The binding threshold of a well with an algebraic tail in three dimensions

(a) A particle in three dimensions has H = −∇² + V with V = gP and P = 1/(1 + r²) − (5/2)/(1 + r²)³ (ħ²/2m = 1). Enclose the coupling g* > 0 above which it has a negative level.
(b) As in (a), with P = 1/(1 + r²) − 3/(1 + r²)³.

Bounds are rounded outwards (lower ones down, upper ones up). Gaps and percentages come from the rounded numbers as printed.

(a) A lowest bound state would be nodeless, and so lie among radial states. Here ∇²ψ = ψ″ + 2ψ′/r, with weight r². Put y = 1/(1 + r²) ∈ (0, 1], so that y′ = −2ry², r² = 1/y − 1 and P = y − 5y³/2. For real W(r), integrating ‖ψ′ + Wψ‖² by parts gives H = A†A + U, with A = d/dr + W and U = V + div W − W², where div W = W′ + 2W/r. As A†A ≥ 0, H ≥ inf U, and a number lies under U if the difference can be written with no negative term. If U ≥ 0 at some g, nothing binds there or at any smaller g.

At g = 6, W = 3ry has
  div W = 3y + 6y² and W² = 9y − 9y²
  U = 15y² − 15y³ = 15y²(1 − y) ≥ 0
so g* ≥ 6.

At g = 25/2, W = r(4y + 5y²/2) has
  div W = 4y + 11y²/2 + 10y³ and W² = 16y + 4y² − 55y³/4 − 25y⁴/4
  U = y/2 + 3y²/2 − 15y³/2 + 25y⁴/4 = y(y − 2/3)²(11/24 + 25y/4) + (3/8)y(y − 8/9)² ≥ 0
so g* ≥ 25/2.

Take ψ = φ = y³. Averaging over the normalized φ², ⟨yⁿ⁺¹⟩/⟨yⁿ⟩ = (2n + 9)/(2(n + 6)), so ⟨y⟩ = 3/4, ⟨y²⟩ = 33/56 and ⟨y³⟩ = 429/896. Then
  kinetic = ⟨36y − 36y²⟩ = 27 − 297/14 = 81/14
  potential/g = ⟨y − 5y³/2⟩ = 3/4 − 2145/1792 = −801/1792
so it binds once g > (81/14)/(801/1792) = 1152/89, and g* ≤ 1152/89 < 12.944.

So 12.500 ≤ g* ≤ 12.944, a gap of 3.4% of g* itself. Numerically (uncertified) g* ≈ 12.8853. On the same scale the lower bounds 6.000 and 12.500 miss it by 53% and 3.0%, and the upper by 0.46%.

(b) Put y = 1/(1 + r²) ∈ (0, 1], so that y′ = −2ry², r² = 1/y − 1 and P = y − 3y³.

At g = 15/2, W = r(3y + 2y²) has
  div W = 3y + 4y² + 8y³ and W² = 9y + 3y² − 8y³ − 4y⁴
  U = 3y/2 + y² − 13y³/2 + 4y⁴ = y(1 − y)²(3/2 + 4y) ≥ 0
so g* ≥ 15/2.

At g = 8, W = r(10y/3 + 7y²/3 − y³/3) has
  div W = 10y/3 + 13y²/3 + 31y³/3 − 2y⁴ and W² = 100y/9 + 40y²/9 − 37y³/3 − 43y⁴/9 + 5y⁵/3 − y⁶/9
  U = 2y/9 − y²/9 − 4y³/3 + 25y⁴/9 − 5y⁵/3 + y⁶/9 = y(1 − y)[(y − 1/2)²[y(13/9 − y/9) + 1/4] + 23/144] ≥ 0
so g* ≥ 8.

Take ψ = φ = y². Averaging over the normalized φ², ⟨yⁿ⁺¹⟩/⟨yⁿ⟩ = (2n + 5)/(2(n + 4)), so ⟨y⟩ = 5/8, ⟨y²⟩ = 7/16 and ⟨y³⟩ = 21/64. Then
  kinetic = ⟨16y − 16y²⟩ = 10 − 7 = 3
  potential/g = ⟨y − 3y³⟩ = 5/8 − 63/64 = −23/64
so it binds once g > 3/(23/64) = 192/23, and g* ≤ 192/23 < 8.35.

So 8.00 ≤ g* ≤ 8.35, a gap of 4.3% of g* itself. Numerically (uncertified) g* ≈ 8.081. On the same scale the lower bounds 7.50 and 8.00 miss it by 7.2% and 1.0%, and the upper by 3.3%.